Bottom of the lowest band, from local energies, in a face-centred orthorhombic lattice with space group Fmm2

A particle in the infinite continuum has H = −∇² + V, where

V = 4 C₁ − 2 C₂
C₁ = cos x cos y sin z
C₂ = sin 2z

The coordinates are the phases bᵢ·r of the conventional cell's reciprocal basis, so ∇² = ∂x² + 1.5∂y² + 2∂z², with energies in units of ħ²b₁²/2m. Reciprocal vectors G = (h, j, l) have integer entries that are all even or all odd, and |G|² = h² + 1.5j² + 2l². Bound the least energy E₀, which is measured from V's mean.

Bounds and percentage ranges are rounded outwards (lower limits down, upper ones up). Percentages come from the printed numbers.

Term by term V ≥ −(4×1 + 2×1) = −6, and subdividing the cell proves V ≥ v = −5.2. To improve on E₀ ≥ −5.2, write H = (∇ + ∇S)†·(∇ + ∇S) + ε, with S real and periodic. Here ε = V + ∇²S − |∇S|² is the local energy of exp(−S). The first term is nonnegative and annihilates exp(−S), so min ε ≤ E₀ ≤ max ε (Barta).

Build S from C₁ and C₂. Each symmetrized wave C below has −∇²C = tC, so its coefficient in ∇Cᵢ·∇Cⱼ is that in CᵢCⱼ times (tᵢ + tⱼ − t)/2.

wave | t | size at most
C₁ | 4.5 | 1
C₂ | 8 | 1
C₃ = cos 2x | 4 | 1
C₄ = cos x cos y cos z | 4.5 | 1
C₅ = cos 2y | 6 | 1
C₆ = cos 2z | 8 | 1
C₇ = cos 2x cos 2y | 10 | 1
C₈ = cos 2x cos 2z | 12 | 1
C₉ = cos 2y cos 2z | 14 | 1
C₁₀ = cos 2x cos 2y cos 2z | 18 | 1
C₁₁ = cos x cos y cos 3z | 20.5 | 1
C₁₂ = cos 4z | 32 | 1

C₁² = 1/8 + (1/8) C₃ + (1/8) C₅ − (1/8) C₆ + (1/8) C₇ − (1/8) C₈ − (1/8) C₉ − (1/8) C₁₀, so |∇C₁|² = 9/16 + (5/16) C₃ + (3/16) C₅ − (1/16) C₆ − (1/16) C₇ + (3/16) C₈ + (5/16) C₉ + (9/16) C₁₀
C₁C₂ = (1/2) C₄ − (1/2) C₁₁, so ∇C₁·∇C₂ = 2 C₄ + 2 C₁₁
C₂² = 1/2 − (1/2) C₁₂, so |∇C₂|² = 4 + 4 C₁₂

For S = s₁C₁ + s₂C₂, ε has mean −0.5625 s₁² − 4 s₂², and its terms include C₁ times 4 − 4.5 s₁ and C₂ times −2 − 8 s₂.

The coefficients 8/9 and −0.25 would make ∇²S cancel V. Tuned for a term-by-term estimate, S = 0.88 C₁ − 0.056 C₂ gives
ε = −0.448144 + 0.04 C₁ − 1.552 C₂ − 0.242 C₃ + 0.19712 C₄ − 0.1452 C₅ + 0.0484 C₆ + 0.0484 C₇ − 0.1452 C₈ − 0.242 C₉ − 0.4356 C₁₀ + 0.19712 C₁₁ − 0.012544 C₁₂.
The waves add up to at most 3.3056 in size, so E₀ ≥ −3.754.

Tuned for the true minimum, S = 0.5 C₁ − 0.2 C₂ gives
ε = −0.300625 + 1.75 C₁ − 0.4 C₂ − 0.078125 C₃ + 0.4 C₄ − 0.046875 C₅ + 0.015625 C₆ + 0.015625 C₇ − 0.046875 C₈ − 0.078125 C₉ − 0.140625 C₁₀ + 0.4 C₁₁ − 0.16 C₁₂.
At (0, 0, 3π/2), ε ≈ −2.070, and subdivision proves −2.071 ≤ ε ≤ 1.89 everywhere.

Since min ε is concave in S, it can be maximized numerically, and then proved by subdivision. The listed waves join S in order of their terms' sizes in the last ε above. The shortfall is measured from the upper end of −0.7268 ≤ E₀ ≤ −0.7267, which Ritz's method and a Schur complement give in 613 fully symmetric functions (the ground state is positive, so it has that symmetry).

waves in S | rounded coefficients of C₁, C₂ | E₀ ≥ | relative shortfall | time
C₁ and C₂ | 0.50, −0.20 | −2.067 | 184% | 44 ms
+ C₄, C₁₁ | 0.71, −0.18 | −1.404 | 93% | 84 ms
+ C₃, C₁₀, C₁₂ | 0.78, −0.20 | −1.106 | 52% | 0.7 s
+ C₅, C₆, C₇, C₈, C₉ | 0.75, −0.23 | −0.992 | 37% | 1.2 s
+ 12 more from the previous row's ε | 0.76, −0.24 | −0.854 | 18% | 0.97 s
+ 24 more from the previous row's ε | 0.79, −0.24 | −0.815 | 12% | 1.9 s

Add one wave to C₁ and C₂ and optimize again, for six of the ten others. C₃ with a rounded coefficient of −0.11 gives E₀ ≥ −1.745 (removing 24% of the shortfall), C₄ with 0.18 gives −1.444 (46%), C₉ with −0.042 gives −1.767 (22%), C₁₀ with −0.035 gives −1.766 (22%), C₁₁ with 0.031 gives −1.776 (22%) and C₁₂ with −0.012 gives −1.963 (7.8%).

Second-order perturbation theory gives −4²×(1/8)/4.5 − 2²×(1/2)/8 ≈ −0.6944, which is provably too high, by 4.4% to 4.5% of |E₀|.